Lowest level of a polyomino of 18 squares with attractive walls

· · A B C
· D E F G
H I J K ·
L M N O ·
P Q R · ·

In the union of these 18 unit squares, a particle has the energy ∫|∇ψ|² + ∮αψ², so that ∂ψ/∂n + αψ = 0 on the boundary. Here α = −0.5 on every wall. Bound the lowest eigenvalue λ, in the continuum. Where is the coarse lower bound's slack?

Bounds are rounded outwards (lower ones down, upper ones up). Gaps come from the printed bounds.

A constant ψ gives λ ≤ (−0.5×20)/18 = −5/9. Along a straight run of squares, the energy per unit probability is at least the lowest level of an interval with the same length and end coefficients.

direction | runs | length | α at the ends | level ≥
along x | ABC, PQR | 3 | −0.5, −0.5 | −0.4358
along x | DEFG, HIJK, LMNO | 4 | −0.5, −0.5 | −0.3599
along y | AEJNR | 5 | −0.5, −0.5 | −0.3176
along y | BFKO, DIMQ | 4 | −0.5, −0.5 | −0.3599
along y | CG | 2 | −0.5, −0.5 | −0.5956
along y | HLP | 3 | −0.5, −0.5 | −0.4358

No square's two runs are cheaper than C's, so slicing gives λ ≥ −1.0314.

From above, try a piecewise bilinear ψ with these corner values:

 ·  · 12  9 11 17
 ·  9  6  6  8 12
 8  5  4  4  7 15
 6  4  3  4  6  ·
 6  4  4  5  8  ·
 9  6  6  8  ·  ·

Summed over A to R, ∫|∇ψ|² = (144 + 78 + 250 + 82 + 24 + 52 + 238 + 52 + 12 + 4 + 40 + 24 + 4 + 12 + 52 + 76 + 24 + 52)/6 = 610/3 and ∫ψ² = (2520 + 2640 + 5308 + 1336 + 912 + 1432 + 4084 + 1216 + 582 + 508 + 1012 + 912 + 508 + 582 + 1216 + 1444 + 912 + 1216)/36 = 7085/9. The integral of ψ² is 4886/3 where α = −0.5. So λ ≤ −423/545 ≤ −0.7761.

Hersch's method gives each shared edge its own number p, and adds p∫ψ² over that edge to the energy on one side and −p∫ψ² on the other, which changes nothing in total. Each square then separates into intervals with these Robin coefficients at their ends (α at walls), and λ is at least the lowest square's level. The table gives each interval's two coefficients and its ground state, with rounded constants and coordinates measured within the square, and adds up the exact levels, each rounded down.

square | x ends: ground state | y ends: ground state | level ≥
A | (−0.5, −0.059): cosh(0.803(1−x) − 0.074) | (0.641, −0.5): sinh(0.414y + 0.77) | −0.6448 − 0.1716 = −0.8164
B | (0.059, −0.397): cosh(0.637x + 0.093) | (0.247, −0.5): cosh(0.640y + 0.41) | −0.4060 − 0.4102 = −0.8162
C | (0.397, −0.5): cosh(0.559x + 0.89) | (0.116, −0.5): cosh(0.710y + 0.16) | −0.3120 − 0.5046 = −0.8166
D | (−0.5, 0.055): cosh(0.743(1−x) + 0.074) | (0.475, −0.5): cosh(0.514y + 1.6) | −0.5515 − 0.2647 = −0.8162
E | (−0.055, −0.166): cosh(0.478x − 0.12) | (0.317, −0.641): cosh(0.767y + 0.44) | −0.2285 − 0.5884 = −0.8169
F | (0.166, −0.736): cosh(0.919x + 0.18) | (0.366, −0.247): sin(0.166y + 0.43) | −0.8443 + 0.0275 = −0.8168
G | (0.736, −0.5): sinh(0.350x + 0.52) | (−0.5, −0.116): cosh(0.833(1−y) − 0.14) | −0.1225 − 0.6944 = −0.8169
H | (−0.5, 0.336): cosh(0.592(1−x) + 0.64) | (0.168, −0.5): cosh(0.683y + 0.25) | −0.3508 − 0.4661 = −0.8169
I | (−0.336, 0.044): cosh(0.582(1−x) + 0.076) | (0.105, −0.475): cosh(0.691y + 0.15) | −0.3391 − 0.4770 = −0.8161
J | (−0.044, −0.366): cosh(0.674x − 0.065) | (−0.01, −0.317): cosh(0.602y − 0.017) | −0.4542 − 0.3625 = −0.8167
K | (0.366, −0.5): cosh(0.576x + 0.75) | (−0.078, −0.366): cosh(0.696y − 0.11) | −0.3315 − 0.4851 = −0.8166
L | (−0.5, 0.286): cosh(0.619(1−x) + 0.50) | (−0.248, −0.168): cosh(0.658(1−y) − 0.26) | −0.3837 − 0.4327 = −0.8164
M | (−0.286, −0.101): cosh(0.640(1−x) − 0.16) | (−0.28, −0.105): cosh(0.637(1−y) − 0.17) | −0.4096 − 0.4064 = −0.8160
N | (0.101, −0.444): cosh(0.661x + 0.15) | (−0.345, 0.01): cosh(0.616(1−y) + 0.016) | −0.4364 − 0.3799 = −0.8163
O | (0.444, −0.5): cosh(0.532x + 1.2) | (−0.5, 0.078): cosh(0.730(1−y) + 0.11) | −0.2832 − 0.5336 = −0.8168
P | (−0.5, 0.252): cosh(0.638(1−x) + 0.42) | (−0.5, 0.248): cosh(0.640(1−y) + 0.41) | −0.4068 − 0.4095 = −0.8163
Q | (−0.252, −0.16): cosh(0.655(1−x) − 0.25) | (−0.5, 0.28): cosh(0.623(1−y) + 0.48) | −0.4290 − 0.3878 = −0.8168
R | (0.16, −0.5): cosh(0.687x + 0.24) | (−0.5, 0.345): cosh(0.587(1−y) + 0.67) | −0.4719 − 0.3450 = −0.8169

Hence λ ≥ −0.8169, set by E, G, H and R. Subdividing tightens this. Each row below uses the optimal p on its grid for the lower bound, and Rayleigh–Ritz with piecewise biquadratic functions for the upper one. Graded parts grow as 1:3:5:… from both ends.

parts per side | numbers p | functions | lower | upper | gap/(−upper) | time
1 | 26 | 93 | −0.8166 | −0.8097 | 0.85% | 10 ms
2 equal | 124 | 329 | −0.8129 | −0.8104 | 0.31% | 30 ms
4 graded | 536 | 1233 | −0.81147 | −0.81073 | 0.091% | 60 ms
8 graded | 2224 | 4769 | −0.81099 | −0.81079 | 0.025% | 0.2 s
16 graded | 9056 | 18753 | −0.810850 | −0.810800 | 0.0062% | 1.2 s

With undivided squares, the best p makes all 18 levels equal, and their Lagrange multipliers act as probabilities. On the best trial state the 18 inequalities have a total slack of −0.810800 − (−0.8166) ≈ 0.0058. The shares, uncertified, are:

square | multiplier | trial probability | slack
C | 21.9% | 20.6% | 1.5%
G | 18.5% | 16.7% | 33.1%
B | 10.2% | 9.5% | 3.7%
A | 9.8% | 9.1% | 7.4%
F | 5.4% | 5.1% | 32.5%
P | 3.7% | 4.4% | <0.1%
D | 3.9% | 4.3% | 1.1%
O | 3.7% | 4.1% | 0.3%
H | 3.2% | 3.7% | 0.1%
R | 3.1% | 3.7% | 0.1%
K | 3.1% | 3.4% | 6.5%
E | 3.1% | 3.2% | 10.1%
L, Q (each) | 2.2% | 2.7% | 0.1%
I | 1.6% | 1.8% | 1.2%
N | 1.6% | 1.8% | 1.0%
J | 1.5% | 1.7% | 0.8%
M | 1.3% | 1.5% | 0.4%